A trapped atom with Weyl spin–orbit coupling

A spin-½ particle in three continuum dimensions has H = ½p² + ½r² + 2σ·p + ½σ·L, with Pauli matrices σ and ħ = m = 1. Enclose E, the lowest level of total angular momentum J = 3/2.

Bounds, including intermediate ones, are rounded outwards (lower ones down, upper ones up). Relative gaps and percentages come from the printed numbers.

The oscillator states (n, ℓ) in this sector have ℓ = 1 or 2, and energy 2n + ℓ + 3/2. On them σ·L = 1 and −3. The term in σ·p joins (n, 1) to (n, 2), with the squared element 4(n + 5/2), and (n, 2) to (n + 1, 1), with 4(n + 1). The sector is a chain with energies aᵢ and bonds bᵢ from i to i + 1:
i | n, ℓ | aᵢ | bᵢ²
0 | 0, 1 | 3 | 10
1 | 0, 2 | 2 | 4
2 | 1, 1 | 5 | 14
3 | 1, 2 | 4 | 8
4 | 2, 1 | 7 | 18
5 | 2, 2 | 6 | 12
6 | 3, 1 | 9 | 22
7 | 3, 2 | 8 | 16
8 | 4, 1 | 11 | 26
9 | 4, 2 | 10 | 20
10 | 5, 1 | 13 | 30
11 | 5, 2 | 12 | 24
12 | 6, 1 | 15 | 34
13 | 6, 2 | 14 | 28

Cutting the chain gives upper bounds. For lower bounds, Cauchy–Schwarz trades each bond b of the tail for shifts −w and −b²/w of its two sites. If the tail then stays above ε, there are at most as many levels below ε as negative pivots dᵢ = aᵢ − ε − bᵢ²/dᵢ₊₁.

Keep 6 sites, with w alternating between 2 and 3 from b₅ on. Site 6 becomes 9 − 3 − 12/2 ≥ 0.000, and site 7 becomes 8 − 2 − 22/3 ≥ −1.334. Every two sites these rise by 0 and 0.67. At ε = −1.527:
  d₅ = 7.527 − 2 ≈ 5.527
  d₄ = 8.527 − 18/5.527 ≈ 5.2702604
  d₃ = 5.527 − 8/5.2702604 ≈ 4.0090484
  d₂ = 6.527 − 14/4.0090484 ≈ 3.0348995
  d₁ = 3.527 − 4/3.0348995 ≈ 2.2089992
  d₀ = 4.527 − 10/2.2089992 ≈ 0.000063
With no negative pivots, E ≥ −1.527. The plain cut at ε = −1.495 has
  d₅ = 7.495
  d₄ = 8.495 − 18/7.495 ≈ 6.0934
  d₃ = 5.495 − 8/6.0934 ≈ 4.1821
  d₂ = 6.495 − 14/4.1821 ≈ 3.1474
  d₁ = 3.495 − 4/3.1474 ≈ 2.2241
  d₀ = 4.495 − 10/2.2241 ≈ −0.0012
With one negative pivot, E ≤ −1.495.

Keep 12 sites, with w alternating between 2 and 2.6 from b₁₁ on. Site 12 becomes 15 − 2.6 − 24/2 ≥ 0.4000000, and site 13 becomes 14 − 2 − 34/2.6 ≥ −1.0769231. Every two sites these rise by 0 and 0.46. At ε = −1.5168003:
  d₁₁ = 13.5168003 − 2 ≈ 11.5168003
  d₁₀ = 14.5168003 − 30/11.5168003 ≈ 11.91191012056
  d₉ = 11.5168003 − 20/11.91191012056 ≈ 9.83780845087
  d₈ = 12.5168003 − 26/9.83780845087 ≈ 9.8739352625
  d₇ = 9.5168003 − 16/9.8739352625 ≈ 7.896372418
  d₆ = 10.5168003 − 22/7.896372418 ≈ 7.730710836
  d₅ = 7.5168003 − 12/7.730710836 ≈ 5.964549769
  d₄ = 8.5168003 − 18/5.964549769 ≈ 5.4989698355
  d₃ = 5.5168003 − 8/5.4989698355 ≈ 4.0619823542
  d₂ = 6.5168003 − 14/4.0619823542 ≈ 3.0702072872
  d₁ = 3.5168003 − 4/3.0702072872 ≈ 2.2139566723
  d₀ = 4.5168003 − 10/2.2139566723 ≈ 0.000000073
With no negative pivots, E ≥ −1.5168003. The plain cut at ε = −1.5167970 has
  d₁₁ = 13.516797
  d₁₀ = 14.516797 − 30/13.516797 ≈ 12.2973363
  d₉ = 11.516797 − 20/12.2973363 ≈ 9.89042853
  d₈ = 12.516797 − 26/9.89042853 ≈ 9.887992806
  d₇ = 9.516797 − 16/9.887992806 ≈ 7.898672845
  d₆ = 10.516797 − 22/7.898672845 ≈ 7.731518963
  d₅ = 7.516797 − 12/7.731518963 ≈ 5.964708716
  d₄ = 8.516797 − 18/5.964708716 ≈ 5.49904695
  d₃ = 5.516797 − 8/5.49904695 ≈ 4.06199946
  d₂ = 6.516797 − 14/4.06199946 ≈ 3.0702185
  d₁ = 3.516797 − 4/3.0702185 ≈ 2.21395813
  d₀ = 4.516797 − 10/2.21395813 ≈ −0.00000025
With one negative pivot, E ≤ −1.5167970.

In exact arithmetic, with gaps relative to the oscillator energy 1:
sites | first w | lower | upper | relative gap | seconds
1 | 5 | −2.1 | 3.1 | 5.2 | 0.02
2 | 2 | −2.1 | −0.7 | 1.4 | 0.04
3 | 3.9 | −1.63 | −1.09 | 0.54 | 0.03
4 | 2 | −1.62 | −1.36 | 0.26 | 0.04
5 | 3.3 | −1.529 | −1.447 | 0.082 | 0.04
6 | 2 | −1.527 | −1.495 | 0.032 | 0.03
8 | 2 | −1.5174 | −1.5150 | 0.0024 | 0.04
10 | 2 | −1.51683 | −1.51671 | 1.2e-4 | 0.04
12 | 2 | −1.5168003 | −1.5167970 | 3.3e-6 | 0.03
15 | 2.5 | −1.5167997280 | −1.5167997185 | 9.5e-9 | 0.04

The eigenstate's weights on sites 0 to 11 are about 0.2015, 0.4112, 0.1745, 0.1480, 0.0392, 0.0198, 0.0040, 0.0014, 2.3e-4, 6.2e-5, 8.6e-6 and 1.9e-6 (uncertified). Second-order perturbation theory from site 1 gives 2 − 10/1 − 4/3 ≈ −9.333, which is below the best lower bound by 782% of 1.

The lowest level at four values of J:
J | without σ·p | lower | upper
1/2 | 1.5 | −1.83193 | −1.83192
3/2 | 2 | −1.51680 | −1.51679
5/2 | 2.5 | −1.13593 | −1.13592
7/2 | 3 | −0.71862 | −0.71861
Of these, J = 1/2 is the lowest.